Moment hierarchy for a compass-type model on a six-coordinated hexagonal net, K = (−1, −1)

Spins 1/2 with Pauli matrices σ = (X, Y, Z) sit on an infinite six-coordinated hexagonal net. Its 3D cell has six sites (A1 to A6), and A2(0,−1,0) is A2 shifted by (0,−1,0) cells. Each cell's 18 bonds form two symmetry classes:
class 1, K₁ = −1: x-bonds A1–A2(0,−1,0), A1–A3(−1,−1,0), A2–A3(−1,0,0), A4–A5(−1,0,0), A4–A6(0,1,0), A5–A6(1,1,0); y-bonds A1–A2, A1–A3, A2–A3, A4–A5, A4–A6, A5–A6 (making sheets)
class 2, K₂ = −1: z-bonds A1–A4(0,−1,−1), A1–A5, A2–A5(−1,0,−1), A2–A6, A3–A4, A3–A6(1,1,−1) (making chains)
H = Σ K σᵞᵢσᵞⱼ counts each bond once. Here γ is the bond's own axis. Bound the ground-state energy per site, e.

Bounds and proved ranges are rounded outwards (lower ends down, upper ends up). Gaps and percentages come from the printed numbers.

Let k₁, k₂ be the means of ⟨σᵞσᵞ⟩ over each class. Then e = −2k₁ − k₂. A symmetry that permutes the bonds' axes permutes X, Y and Z with them, by a rotation that includes time reversal if the permutation is odd. Squares give a first bound. Products are symmetrized, so that anticommuting strings cancel, and a string outside H is bounded by ±1.
Call A1 site 0 and A2(0,−1,0), A3(−1,−1,0), A2, A3, A5, A4(0,−1,−1) sites 1 to 6, with T₁ = X₀X₁+X₀X₂+Y₀Y₃+Y₀Y₄ and T₂ = Z₀Z₅+Z₀Z₆. For V = −2.97 + T₁ + 0.83 T₂,
  0 ≤ V² = 8.8209 − 5.94 T₁ − 4.9302 T₂ + T₁² + 1.66 T₁T₂ + 0.6889 T₂².
On average T₁ = 4k₁, T₂ = 2k₂, T₁² = 4 + 4k₁, T₁T₂ = 0 and T₂² ≤ 4, so −19.76 k₁ − 9.8604 k₂ ≥ −15.5765.
Multiplying by 0.1012 gives e ≥ −1.57635 + R, with the remainder R = −0.00029 k₁ − 0.00213 k₂ (rounded away from zero). Since k₁ ≤ 1 and k₂ ≤ 1, R ≥ −0.00242. So e ≥ −1.5788.

Any state bounds e from above. These repeat a unit along the given cell vectors, perhaps with commuting or disjoint gates on top, so that interval arithmetic can evaluate them on the infinite lattice.
optimized unit | repeated by | e ≤
six unentangled spins | (1,0,0) (0,1,0) (0,0,1) | −1 + 10⁻⁶
six spins with 18 commuting gates exp(−iθSᶻSᶻ), one a bond, in local axes | (1,0,0) (0,1,0) (0,0,1) | −1.2600
two 12-site clusters | (1,2,0) (1,0,0) (0,0,2) | −1.2208
two 12-site clusters joined by four 4-site, two 3-site and one 2-site gate | (1,2,0) (1,1,−2) (1,0,0) | −1.2624

The matrix ⟨P†Q⟩ over any list of operators is positive semidefinite in every state. A ground state averaged over symmetries keeps its energy, so entries can be equated under translations and 12 point operations, and many vanish or coincide by spin symmetries and time reversal. Optimizing over the remaining entries, or moments, is a semidefinite program, whose dual certificate is verified in interval arithmetic. The list is centred on A1, with 1 included, and reach is the sum of an operator's sites' distances from the centre, in bonds. For example, with A1, A2(0,−1,0), A2, A5 as sites 0 to 3, the matrix's real part includes
P \ Q | X₀ | X₁ | iY₀Z₃ | iZ₀Y₂
X₀ | 1 | k₁ | −k₂ | k₁
X₁ | k₁ | 1 | 0 | 0
iY₀Z₃ | −k₂ | 0 | 1 | 0
iZ₀Y₂ | k₁ | 0 | 0 | 1

rung | operators added (how many) | moments | e ≥ | relative gap to −1.2624 | uncertified k₁, k₂ | seconds
1 | X, Y, Z to reach 1 (21); H's own bond strings to reach 1 (6) | 3 | −1.5777 | 25% | 0.51, 0.56 | <0.1
2 | X, Y, Z to reach 4 (651); H's own bond strings to reach 6 (184) | 1072 | −1.5777 | 25% | 0.51, 0.56 | 1
3 | other Pauli strings on bonds to reach 4 (336) | 1109 | −1.4637 | 16% | 0.51, 0.44 | 2
4 | products of spins two steps apart to reach 3 (459) | 1346 | −1.4637 | 16% | 0.51, 0.44 | 3
5 | three-spin products to reach 2 (405) | 1395 | −1.4432 | 14% | 0.49, 0.47 | 2
6 | other Pauli strings on bonds to reach 8 (3904); products of spins two steps apart to reach 5 (2871); three-spin products to reach 5 (2943) | 4395 | −1.4158 | 12% | 0.48, 0.46 | 33
Three-spin products live on connected triples.

Starting from rung 5's −1.4432, each group of operators is either dropped or extended by one shell, and the extensions' gains were used to choose rung 6:
operators | e ≥ if dropped | next reach (how many) | moments | e ≥ if extended
X, Y, Z | −1.4493 | not run | – | –
H's own bond strings | −1.4582 | 7 (374) | 2747 | −1.4372
other Pauli strings on bonds | −1.4493 | 5 (1056) | 1431 | −1.4412
products of spins two steps apart | −1.4450 | 4 (1719) | 1738 | −1.4399
three-spin products | −1.4637 | 3 (1107) | 1432 | −1.4326
Dropping three-spin products costs most, 0.0205 or 11% of that rung's gap. Of the extensions that were run, that of three-spin products gains most, 0.0106 or 5.9% of that rung's gap. Adding other Pauli strings on bonds gained 0.114 at first, but only 0.0061 of that is lost by dropping them now.

Rung 6 raises the −1.5788 worked out above to −1.4158, with a separate certificate that isn't printed. So −1.4158 ≤ e ≤ −1.2624, which is 0.2624 to 0.4158 below the unentangled state's −1. Minimizing and maximizing a mean under rung 5 and e ≤ −1.2624 bounds it too.
symmetry-averaged mean | rung 6, uncertified | best trial state | proved range
k₁ | 0.480 | 0.535 | 0.178 to 0.611
k₂ | 0.456 | 0.193 | 0.040 to 0.906

At other values of K₂, rung 5 and a state with commuting gates, its repeating unit and angles chosen afresh for each row, give these bounds, beside the rung's uncertified means:
K₂ | e ≥ | e ≤ | relative gap | k₁ | k₂
−1.75 | −1.9543 | −1.9096 | 2.3% | 0.25 | 0.83
−1.5 | −1.7546 | −1.6880 | 3.9% | 0.31 | 0.76
−1.25 | −1.5806 | −1.4773 | 7.0% | 0.40 | 0.63
−0.75 | −1.3438 | −1.2182 | 10% | 0.55 | 0.33
−0.5 | −1.2765 | −1.1885 | 7.4% | 0.59 | 0.21
0 | −1.2235 | −1.1648 | 5.0% | 0.61 | 0.00